Three spinless fermions in a triple well, in one dimension

Three spinless fermions (ħ = m = 1) move in the continuum on the whole line, in the potential v(x) = −5 exp(−(x + 3)²) − 6 exp(−x²) − 5.5 exp(−(x − 3)²). They have the Rydberg-dressed repulsion w(r) = 0.5/[1 + (r/2)⁶]. E is the lowest level, and E′ the second level.

Bounds, including those on v and orbital energies, are rounded outwards (lower ones down, upper ones up). Gaps come from the printed numbers.

Cutting the line at ±8 with Neumann conditions can only lower E, and v ≥ −0.001 outside. With one, two or three particles out there, their repulsion dropped and the rest bounded as below, the energy is at least −8.441 − 0.001 = −8.442, −4.473 − 2 × 0.001 = −4.475 or −3 × 0.001 = −0.003. So a lower bound for |x| < 8 holds on the whole line, up to −8.442.

Inside the cuts, orbitals 1 to 6 have energies of at least −4.4723, −4.0396, −3.6185, −1.9919, −1.5487, −1.2550. Dropping w gives E ≥ −4.4723 − 4.0396 − 3.6185 = −12.1304.

A preliminary trial state gives E ≤ −11.98. Bazley's inequality w ≥ P[P(w + c)⁻¹P]⁻¹P − c holds for any projection P and shift c > 0. If P keeps the orbital products with energy under the cutoff −11.98 + 3c, all others stay at or above −11.98, and a finite matrix gives the bound. Projected singly, the pairs in the orbitals (1,2,3), even or odd under exchange, would trade means for harmonic means:
pair | number | ⟨w⟩ | 1/⟨1/(w + 0.5)⟩ − 0.5
(1,2) odd | 1 | 0.075 − 0.001 ≈ 0.074 | 0.063
(1,3) odd | 1 | 0.075 − 0.0004 ≈ 0.075 | 0.064
(2,3) odd | 1 | 0.0012 − 6×10⁻⁶ ≈ 0.0012 | 0.0011
First order is about −12.1304 + 0.074 + 0.075 + 0.0012 ≈ −11.980. The cutoff −10.48 keeps two states and gives −12.001. The best trial state's main configurations in the first eight orbitals have these uncertified weights.
orbitals | energy | in that matrix's lowest state | in the best trial state
(1,2,3) | −4.4723 − 4.0396 − 3.6185 = −12.1304 | 0.9998 | 0.9986
(1,2,6) | −4.4723 − 4.0396 − 1.2550 = −9.7669 | left out | 0.0003
(1,3,5) | −4.4723 − 3.6185 − 1.5487 = −9.6395 | left out | 0.0003
all others | – | 0.0002 | 0.0008

Rayleigh–Ritz with walls at ±8 gives upper bounds, and gaps are relative to w's effect, 0.146.
c | cutoff | Neumann states | lower | upper | gap | time
0.5 | −10.48 | 2 | −12.001 | −11.981 | 14% | 20 ms
1 | −8.98 | 9 | −11.9870 | −11.9836 | 2.3% | 20 ms
2 | −5.98 | 52 | −11.98473 | −11.98440 | 0.23% | 30 ms
3 | −2.98 | 199 | −11.98458 | −11.98447 | 0.075% | 60 ms
5 | 3.02 | 804 | −11.9845103 | −11.9845030 | 0.0050% | 0.30 s
So −11.9845103 ≤ E ≤ −11.9845030. Removing particles in turn leaves two particles in [−8.44081, −8.44080], costing 3.5436930 to 3.5437103, then one particle in [−4.47223, −4.47222], costing 3.96857 to 3.96859.

The same method encloses the other states.
state | bound without w (inside the cuts) | main orbitals and weight | lower | upper | minus E
second level | −10.5038 | (1,2,4), 89% | −9.916850 | −9.916836 | [2.0676530, 2.0676743]
third level | −10.0827 | (1,3,4), 68% | −9.608337 | −9.608325 | [2.3761660, 2.3761853]

Other repulsions give:
w | E | E′ − E
0.05/[1 + (r/2)⁶] | [−12.11534, −12.11533] | [1.67454, 1.67456]
0.125/[1 + (r/2)⁶] | [−12.09313, −12.09311] | [1.74545, 1.74549]
0.25/[1 + (r/2)⁶] | [−12.05650, −12.05646] | [1.86010, 1.86021]
0.75/[1 + (r/2)⁶] | [−11.91435, −11.91413] | [2.21738, 2.21794]